Glauber dynamics of the hard-core gas on the triangular lattice with a site on every edge

Every site of the triangular lattice with a site on every edge (each corner site has 6 neighbours; each edge site has 2 neighbours) has a particle (●) or none (○). A configuration's weight has a factor 0 per bond with both ends occupied, 1/4 per particle on corner sites and 2 per particle on edge sites. At rate 1 each site is redrawn given the rest. Bound the generator's least nonzero decay rate Δ, for all large periodic systems whose sides are multiples of 6 cells.

All bounds and ranges are rounded outwards (lower limits down, upper ones up). The percentage width comes from the printed bounds.

Dobrushin's bound. A one-site difference between two coupled copies heals at rate 1. It spreads to a neighbour no faster than its influence, the total variation by which it changes that neighbour's law. So Δ ≥ 1 − Σ influence. Throughout, outside neighbours are treated as independent, even if shared or adjacent, which only adds cases. A site's law, as one neighbour (the partner) changes, with one row for each value of its odds:
other neighbours | odds ●:○ without the partner | P(●) if the partner is ●, ○ | influence
corner site:
●●●●● | 0:1 | 0, 0 | 0
○○○○○ | 1:4 | 0, 1/5 | 1/5
edge site:
● | 0:1 | 0, 0 | 0
○ | 2:1 | 0, 2/3 | 2/3
Here weighting corner and edge sites 3:1 multiplies each term by the neighbour's weight over the site's, and 1 − max(2·2/3, 6·1/5) is −1/3, so it fails.

Pairs. Minus the generator is a sum H of projectors hₓ = 1 − (conditional average over site x), which commute unless adjacent, so H² ≥ H + Σ{h,h′} over bonds. Also {h,h′} ≥ −c(th + h′/t) for any t > 0, with c the two sites' maximal correlation given the rest. The largest distinct values:
their odds without each other | joint weights | c²
1:4, 2:1 | [[0,1], [8,4]] | 8²/(1·12·8·5) = 2/15
So c ≤ 0.3652. Then weighting corner and edge sites 7:4 multiplies each term by the neighbour's weight over the site's, and 1 − max((24/7)·0.3652, (7/2)·0.3652) is about −0.28, so it fails.

Clusters. A semidefinite program shares the products in H² among the bonds and the connected sets of k sites, so that each set's Σb{h,h′} + Σah is ≥ 0 for every boundary. Then Δ ≥ 1 − Σa, summed over the sets that contain a site.
k | shapes | boundary cases | Δ ≥ (each a constant) | Δ ≥ (each a depends on the neighbours) | unknowns in the latter | seconds
2 | 1 | 3 | fails (≈ −0.26) | fails (≈ −0.26) | 2 | 0.01
3 | 2 | 11 | 0.105 | 0.105 | 10 | 0.02
4 | 2 | 18 | 0.269 | 0.269 | 16 | 0.07
5 | 4 | 40 | 0.405 | 0.405 | 35 | 0.2
Without the positive products of non-neighbours, k = 5 gives none.

Upper bound. Δ ≤ ⟨H²⟩/⟨H⟩ for any test function. Take Σεₓuₓ, with u = 1, 0 on ●, ○ and ε alternating in sign, of size 4:1 on corner and edge sites. With dₓ = hₓuₓ, the ratio is 1 + 2Σ_bonds Re(ε*ε′)⟨dd′⟩/Σ_sites |ε|²⟨d²⟩. Each average lies between its extremes over all boundary conditions of a surrounding patch:
patch | ⟨d²⟩ corner | ⟨d²⟩ edge | ⟨dd′⟩ | Δ ≤
8 sites (0.02 s) | 0.0002 to 0.0702 | 0.187 to 0.223 | 0.0001 to 0.0411 | 0.998
10 sites (0.02 s) | 0.0002 to 0.0113 | 0.187 to 0.223 | 0.0001 to 0.0411 | 0.995
14 sites (0.03 s) | 0.000274 to 0.000546 | 0.209 to 0.223 | 0.0001 to 0.0152 | 0.993
20 sites (0.8 s) | 0.000274 to 0.000309 | 0.2217 to 0.2221 | 0.000181 to 0.000245 | 0.988
Per cell, the last is 1 + (−48·0.000181)/(16·0.000309 + 3·0.2221). So 0.405 ≤ Δ ≤ 0.988, a width of 59% of the upper bound.